Anderson's cluster bound for the quantum Blume–Capel model on the infinite pyrochlore lattice

Each site is bonded to its six nearest neighbours. For spins 1, H = Σ J SᵢᶻSⱼᶻ + Σ D (Sᵢᶻ)² − Σ h Sᵢˣ. Enclose the ground-state energy per site, e₀, for
  (a) J = −1; D = 1; h = 2
  (b) J = −1; D = 6; h = 2
  (c) J = −1; D = −1; h = 9

Bounds are rounded outwards (lower ones down, upper ones up). Percentages come from the rounded numbers as printed.

(a) The lattice contains a tetrahedron, with bonds 1–2, 1–3, 1–4, 2–3, 2–4, 3–4. Let K be the same model on this cluster, with J = −2; D = 1; h = 2. Its couplings total ΣJ = −12, ΣD = 4, Σh = 8, which is what H has for 4 sites, counting half of each bond at a site. The lattice's symmetries reach every site and every bond, so all copies of K add up to a multiple of H. Hence e₀ is at least K's lowest level divided by that number of sites.

To avoid roots, write each coefficient as ψ times √2 for every site with Sᶻ = 0. No off-diagonal element is positive, so by Perron–Frobenius some ground state is nonnegative and has every symmetry. Up to the site permutations (1 2 3 4) and (1 2), and flipping all spins, the amplitudes (with their weights) are ψ₁ on ↑↑↑↑ (2), ψ₂ on ↑↑↑0 (16), ψ₃ on ↑↑↑↓ (8), ψ₄ on ↑↑00 (48), ψ₅ on ↑↑0↓ (48), ψ₆ on ↑↑↓↓ (6), ψ₇ on ↑000 (64), ψ₈ on ↑00↓ (48), ψ₉ on 0000 (16). The weight w counts the configurations that share an amplitude, times 2 for each site with Sᶻ = 0. K is symmetric for the squared norm Σ wψ², and ⟨K⟩ = Σ wψ(Kψ)/Σ wψ². On the amplitudes, K acts as
  (Kψ)₁ = −8ψ₁ − 8ψ₂
  (Kψ)₂ = −ψ₁ − 3ψ₂ − ψ₃ − 6ψ₄
  (Kψ)₃ = −2ψ₂ + 4ψ₃ − 6ψ₅
  (Kψ)₄ = −2ψ₂ − 2ψ₅ − 4ψ₇
  (Kψ)₅ = −ψ₃ − 2ψ₄ + 5ψ₅ − ψ₆ − 4ψ₈
  (Kψ)₆ = −8ψ₅ + 8ψ₆
  (Kψ)₇ = −3ψ₄ + ψ₇ − 3ψ₈ − 2ψ₉
  (Kψ)₈ = −4ψ₅ − 4ψ₇ + 4ψ₈
  (Kψ)₉ = −8ψ₇
For any positive ψ, the lowest level is a weighted average of the entry-by-entry ratios Kψ/ψ, as the overlap of ψ with that nonnegative ground state shows. So the least ratio is a lower bound (Barta). ψ = (99, 21, 4, 6, 2, 1, 3, 2, 3) gives Kψ = (−960, −202, −38, −58, −15, −8, −27, −12, −24), so e₀ ≥ (−320/33)/4 = −80/33 ≥ −2.4243.

For an upper bound, give every site the unnormalized amplitudes (5, √2, 0) on ↑, 0, ↓, with ⟨Sᶻ⟩ = 25/27, ⟨(Sᶻ)²⟩ = 25/27 and ⟨Sˣ⟩ = 10/27. With 3 bonds per site, e₀ ≤ −3·(25/27)·(25/27) + 25/27 − 2·(10/27) = −580/243 ≤ −2.3868.

Hence −2.4243 ≤ e₀ ≤ −2.3868, a gap of 1.2% of the trial energy's depth below the spectrum's mean (at 2/3).

(b) The lattice contains a tetrahedron, with bonds 1–2, 1–3, 1–4, 2–3, 2–4, 3–4. Let K be the same model on this cluster, with J = −1; D = 3; h = 1. Its couplings total ΣJ = −6, ΣD = 12, Σh = 4, which is what H has for 2 sites.

Now
  (Kψ)₁ = 6ψ₁ − 4ψ₂
  (Kψ)₂ = −(1/2)ψ₁ + 6ψ₂ − (1/2)ψ₃ − 3ψ₄
  (Kψ)₃ = −ψ₂ + 12ψ₃ − 3ψ₅
  (Kψ)₄ = −ψ₂ + 5ψ₄ − ψ₅ − 2ψ₇
  (Kψ)₅ = −(1/2)ψ₃ − ψ₄ + 10ψ₅ − (1/2)ψ₆ − 2ψ₈
  (Kψ)₆ = −4ψ₅ + 14ψ₆
  (Kψ)₇ = −(3/2)ψ₄ + 3ψ₇ − (3/2)ψ₈ − ψ₉
  (Kψ)₈ = −2ψ₅ − 2ψ₇ + 7ψ₈
  (Kψ)₉ = −4ψ₇
ψ = (3, 5, 2, 11, 3, 1, 29, 8, 94) gives Kψ = (−2, −11/2, 10, −11, 3/2, 2, −71/2, −8, −116), so e₀ ≥ (−58/47)/2 = −29/47 ≥ −0.6171.

For an upper bound, give every site the unnormalized amplitudes (1, 3√2, 1) on ↑, 0, ↓, with ⟨Sᶻ⟩ = 0, ⟨(Sᶻ)²⟩ = 1/10 and ⟨Sˣ⟩ = 3/5. With 3 bonds per site, e₀ ≤ 6·(1/10) − 2·(3/5) = −3/5 = −0.6.

Hence −0.6171 ≤ e₀ ≤ −0.6, a gap of 0.37% of the trial energy's depth below the spectrum's mean (at 4).

(c) The lattice contains a tetrahedron, with bonds 1–2, 1–3, 1–4, 2–3, 2–4, 3–4. Let K be the same model on this cluster, with J = −2; D = −1; h = 9. Its couplings total ΣJ = −12, ΣD = −4, Σh = 36, which is what H has for 4 sites.

Now
  (Kψ)₁ = −16ψ₁ − 36ψ₂
  (Kψ)₂ = −(9/2)ψ₁ − 9ψ₂ − (9/2)ψ₃ − 27ψ₄
  (Kψ)₃ = −9ψ₂ − 4ψ₃ − 27ψ₅
  (Kψ)₄ = −9ψ₂ − 4ψ₄ − 9ψ₅ − 18ψ₇
  (Kψ)₅ = −(9/2)ψ₃ − 9ψ₄ − ψ₅ − (9/2)ψ₆ − 18ψ₈
  (Kψ)₆ = −36ψ₅
  (Kψ)₇ = −(27/2)ψ₄ − ψ₇ − (27/2)ψ₈ − 9ψ₉
  (Kψ)₈ = −18ψ₅ − 18ψ₇
  (Kψ)₉ = −36ψ₇
ψ = (83, 52, 37, 37, 30, 28, 30, 28, 28) gives Kψ = (−3200, −2007, −1426, −1426, −2319/2, −1080, −2319/2, −1080, −1080), so e₀ ≥ (−773/20)/4 = −9.6625.

For an upper bound, give every site the unnormalized amplitudes (1, √2, 1) on ↑, 0, ↓, with ⟨Sᶻ⟩ = 0, ⟨(Sᶻ)²⟩ = 1/2 and ⟨Sˣ⟩ = 1. With 3 bonds per site, e₀ ≤ −1/2 − 9 = −19/2 = −9.5.

Hence −9.6625 ≤ e₀ ≤ −9.5, a gap of 1.8% of the trial energy's depth below the spectrum's mean (at −2/3).